4-state Potts chain, with J₁ and J₃

Each site of an infinite chain has a colour s, which is a, b, c or d. The energy is the sum over i of w = J₁δ(sᵢ₋₁, sᵢ) + J₃δ(sᵢ₋₃, sᵢ). Bound the least energy per site, E₀, over all sequences, for (J₁, J₃) = (−7, 2), (−7, 1) and (−1, 1).

The colours are equivalent, so after each step they are renamed in order of first appearance in the state. A sequence is a walk v → v′ on 5 states, the last three symbols, and w(x) is the cost of appending x. For any function u, u(v′) − u(v) telescopes, so E₀ ≥ min [w + u(v′) − u(v)] over all steps. Any cycle's mean cost is an upper bound, and the best u reaches the minimum mean cycle.

For (−7, 2), no step is cheaper than appending b to aab, so E₀ ≥ −7. Howard's policy iteration chooses one step p from each state, at first the cheapest. It keeps the best cycle, reroutes the states that miss it, and solves u(v) = w − (cycle mean) + u(v′) along p. The next round takes the steps of least w + u(v′). The table gives each round's p, after rerouting, and its u.

v | w(a) | w(b) | w(c) | w(d) | p₁ | u₁
aaa | −5 | 0 | 0 | 0 | a | 0
aab | 2 | −7 | 0 | 0 | b | −4
aba | −5 | 0 | 0 | 0 | a | −2
abb | 2 | −7 | 0 | 0 | b | −2
abc | 2 | 0 | −7 | 0 | c | −4

Round 1: repeating (a) gives E₀ ≤ −5. Take u = u₁. Then no excess Δ = w + u(v′) − u(v) + 5 is negative:

v | u | Δ(a) | Δ(b) | Δ(c) | Δ(d)
aaa | 0 | 0 | 1 | 1 | 1
aab | −4 | 9 | 0 | 5 | 5
aba | −2 | 0 | 5 | 3 | 3
abb | −2 | 5 | 0 | 3 | 3
abc | −4 | 7 | 7 | 0 | 5

Δ vanishes along aaa → aaa, which repeats (a), so E₀ = J₁ + J₃ = −5. No other cycle ties. Now vary J₁ alone. As E₀ is concave, certificates at the crossings and limits (not shown) prove the whole table.

a ground state | E₀ | range
(a) | 2 + J₁ | J₁ ≤ −6
(aaabbb) | 2J₁/3 | −6 ≤ J₁ ≤ 0
(ab) | 0 | J₁ ≥ 0

For (−7, 1), no step is cheaper than appending b to aab, so E₀ ≥ −7.

v | w(a) | w(b) | w(c) | w(d) | p₁ | u₁
aaa | −6 | 0 | 0 | 0 | a | 0
aab | 1 | −7 | 0 | 0 | b | −2
aba | −6 | 0 | 0 | 0 | a | −1
abb | 1 | −7 | 0 | 0 | b | −1
abc | 1 | 0 | −7 | 0 | c | −2

Round 1: repeating (a) gives E₀ ≤ −6. Take u = u₁. Then no excess Δ = w + u(v′) − u(v) + 6 is negative:

v | u | Δ(a) | Δ(b) | Δ(c) | Δ(d)
aaa | 0 | 0 | 4 | 4 | 4
aab | −2 | 8 | 0 | 6 | 6
aba | −1 | 0 | 6 | 5 | 5
abb | −1 | 6 | 0 | 5 | 5
abc | −2 | 7 | 7 | 0 | 6

Δ vanishes along aaa → aaa, which repeats (a), so E₀ = J₁ + J₃ = −6. No other cycle ties. Now vary J₁ alone.

a ground state | E₀ | range
(a) | 1 + J₁ | J₁ ≤ −3
(aaabbb) | 2J₁/3 | −3 ≤ J₁ ≤ 0
(ab) | 0 | J₁ ≥ 0

For (−1, 1), no step is cheaper than appending b to aab, so E₀ ≥ −1.

v | w(a) | w(b) | w(c) | w(d) | p₁ | u₁ | p₂ | u₂ | p₃ | u₃
aaa | 0 | 0 | 0 | 0 | a | 0 | b | 1/2 | b | 0
aab | 1 | −1 | 0 | 0 | b | −2 | b | 0 | b | −2/3
aba | 0 | 0 | 0 | 0 | a | −1 | c | 1/2 | c | 0
abb | 1 | −1 | 0 | 0 | b | −1 | c | 1/2 | b | −1/3
abc | 1 | 0 | −1 | 0 | c | −2 | c | 0 | c | −2/3

Gaps are relative to the full range of the energy per site, from the minimum to the maximum mean cycle, 5/3.
Round 1: repeating (a) gives E₀ ≤ 0. A worst step, aaa → aab, gives E₀ ≥ −2, a gap of 120%.
Round 2: repeating (aabbcc) gives E₀ ≤ −1/2. The worst step, abb → aaa, gives E₀ ≥ −1 + 1/2 − 1/2 = −1, a gap of 30%.
Round 3: repeating (aaabbb) gives E₀ ≤ −2/3. Take u = u₃. Then no excess Δ = w + u(v′) − u(v) + 2/3 is negative:

v | u | Δ(a) | Δ(b) | Δ(c) | Δ(d)
aaa | 0 | 2/3 | 0 | 0 | 0
aab | −2/3 | 7/3 | 0 | 2/3 | 2/3
aba | 0 | 1/3 | 2/3 | 0 | 0
abb | −1/3 | 4/3 | 0 | 1/3 | 1/3
abc | −2/3 | 5/3 | 4/3 | 0 | 2/3

Δ vanishes along aab → abb → aaa → aab, which repeats (aaabbb), so E₀ = 2J₁/3 = −2/3. In all, 5 steps on 3 states lie on such cycles. The largest eigenvalue of their adjacency matrix is the root 1.4422 of x³ − 3, whose logarithm, 0.366, is the residual entropy per site. Now vary J₁ alone.

a ground state | E₀ | range
(a) | 1 + J₁ | J₁ ≤ −3
(aaabbb) | 2J₁/3 | −3 ≤ J₁ ≤ 0
(ab) | 0 | J₁ ≥ 0